Band bottom of a base-centred orthorhombic array of antidots with space group Cmme

A particle in the infinite continuum has H = −∇²/(4π²) + V. The cell is spanned by perpendicular vectors of lengths 1, 1.25 and 1.5, with the extra translation (1/2, 1/2, 0). With centres in fractional coordinates, V = 3 in cubes of side 0.34 (parallel to the axes) centred at (0, 0.05, 0.85), (0, 0.45, 0.85), (0, 0.55, 0.15) and (0, 0.95, 0.15); and V = 0 elsewhere. Bound its least energy E₀.

Bounds are rounded outwards (lower ones down, upper ones up), and each term in a sum's upper bound is rounded up. Percentage widths come from the printed numbers.

The cubes fill f = 8×0.34³/1.875 ≈ 0.167697 of the cell. So ⟨V⟩ ≈ 0.50309, its variance is σ² ≈ 1.256, and 0 ≤ E₀ ≤ 0.504. Wave vectors are listed in the reciprocal basis, so exp(2πi G·r) is periodic for integers G = (h, j, l) with h + j even, and |G|² = h² + 0.64j² + (4/9)l². The ground state is periodic, and every wave but the constant has kinetic energy t = |G|² ≥ 4/9. Temple's bound fails, since 4/9 doesn't exceed ⟨V⟩. Capping all those t at 4/9 lowers H to 4/9 + V minus 4/9 times the projector on the constant. So E is a lower bound if 4/9 + V − E is positive, with harmonic mean at least 4/9. At E = 0.066 that mean is 1/(0.167697/(4/9 + 2.934) + 0.832303/(4/9 − 0.066)) ≈ 0.4447.

The Fourier coefficients are V(G) = V f F S, where F is the product of sin x/x at x = π × side × each Cartesian component of G, and S is the mean of exp(−2πi G·r) over the centres. Let w sum |V(G)|² over a set of equivalent G, so that by Parseval the w total σ². Among the first shells, it vanishes for (1, 1, 0). Off the constant, H ≥ t, so by the Schur complement any E below 4/9 with Σ w/(t − E) ≤ ⟨V⟩ − E is a lower bound. Try E = −0.08, with F and w calculated from unrounded values:

G | count | t | F | S | w | w/(t + 0.08) ≤
(0, 0, 1) | 2 | 4/9 | 0.918 | 0.588 | 0.14726 | 0.2808
(0, 0, 2) | 2 | 16/9 | 0.695 | −0.309 | 0.0233 | 0.0126
(1, 1, 1) | 8 | 469/225 | 0.664 | 0.25 | 0.0559 | 0.0259
(0, 2, 0) | 2 | 2.56 | 0.580 | 0.809 | 0.1113 | 0.0422
(0, 2, 1) | 4 | 676/225 | 0.532 | 0.476 | 0.06474 | 0.0210
(1, 1, 2) | 8 | 769/225 | 0.503 | 0.294 | 0.0442 | 0.0127
(2, 0, 0) | 2 | 4 | 0.395 | 1 | 0.07907 | 0.0194
(0, 0, 3) | 2 | 4 | 0.395 | −0.951 | 0.07152 | 0.0176

The remaining 0.6587, or 52% of σ², has t ≥ 976/225 and adds at most 0.1492. The total, 0.5814, is under ⟨V⟩ − E ≥ 0.5830, so E₀ ≥ −0.08, which is worse than 0.066, and even than min V.

Now keep all waves below t = Λ, and write [g] for a function's matrix in them. Schur's bound subtracts ([V²] − [V]²)/(Λ − E) from [V]. Capping the kinetic energy at Λ replaces [V] by [1/(Λ + V − E)]⁻¹ − Λ + E, since a positive g is at least [1/g]⁻¹. Either way, E is a lower bound if t plus that matrix has no eigenvalue below E.

waves | Λ | Ritz (upper) | Schur | capped | width/(⟨V⟩ − E₀) | time
1 | 4/9 | 0.51 | −0.65 | 0.06 | 153% | 4 ms
17 | 2.56 | 0.233 | 0.075 | 0.172 | 21% | 5 ms
43 | 5.64 | 0.215 | 0.188 | 0.195 | 6.8% | 8 ms
157 | 11.4 | 0.2110 | 0.2010 | 0.2027 | 2.8% | 41 ms
399 | 21.9 | 0.2088 | 0.2058 | 0.2060 | 0.95% | 0.3 s
983 | 40.3 | 0.2084 | 0.2070 | 0.2071 | 0.44% | 2.5 s

So 0.2071 ≤ E₀ ≤ 0.2084. The table's percentages take ⟨V⟩ − E₀ as 0.29469. From 157 waves on, the width falls about as Λ^−1.5. The Ritz state has kinetic energy 0.13, and 2.5% of its weight in the cubes, which fill 17%.

Second-order perturbation theory has Σw/t ≈ 0.3313 + 0.0131 + 0.0268 + 0.0435 + 0.0215 + 0.0129 + 0.0198 + 0.0179, plus at most 0.1519. Its energy, in [−0.136, 0.017], is provably too low.

At other strengths:

V scaled by | ⟨V⟩ | capped, one wave | E₀ from 399 waves
−1 | −0.503 | −2.641 | [−1.097, −1.074]
0.25 | 0.126 | 0.048 | [0.0960, 0.0966]
1 | 0.503 | 0.066 | [0.2060, 0.2088]
4 | 2.012 | 0.072 | [0.285, 0.296]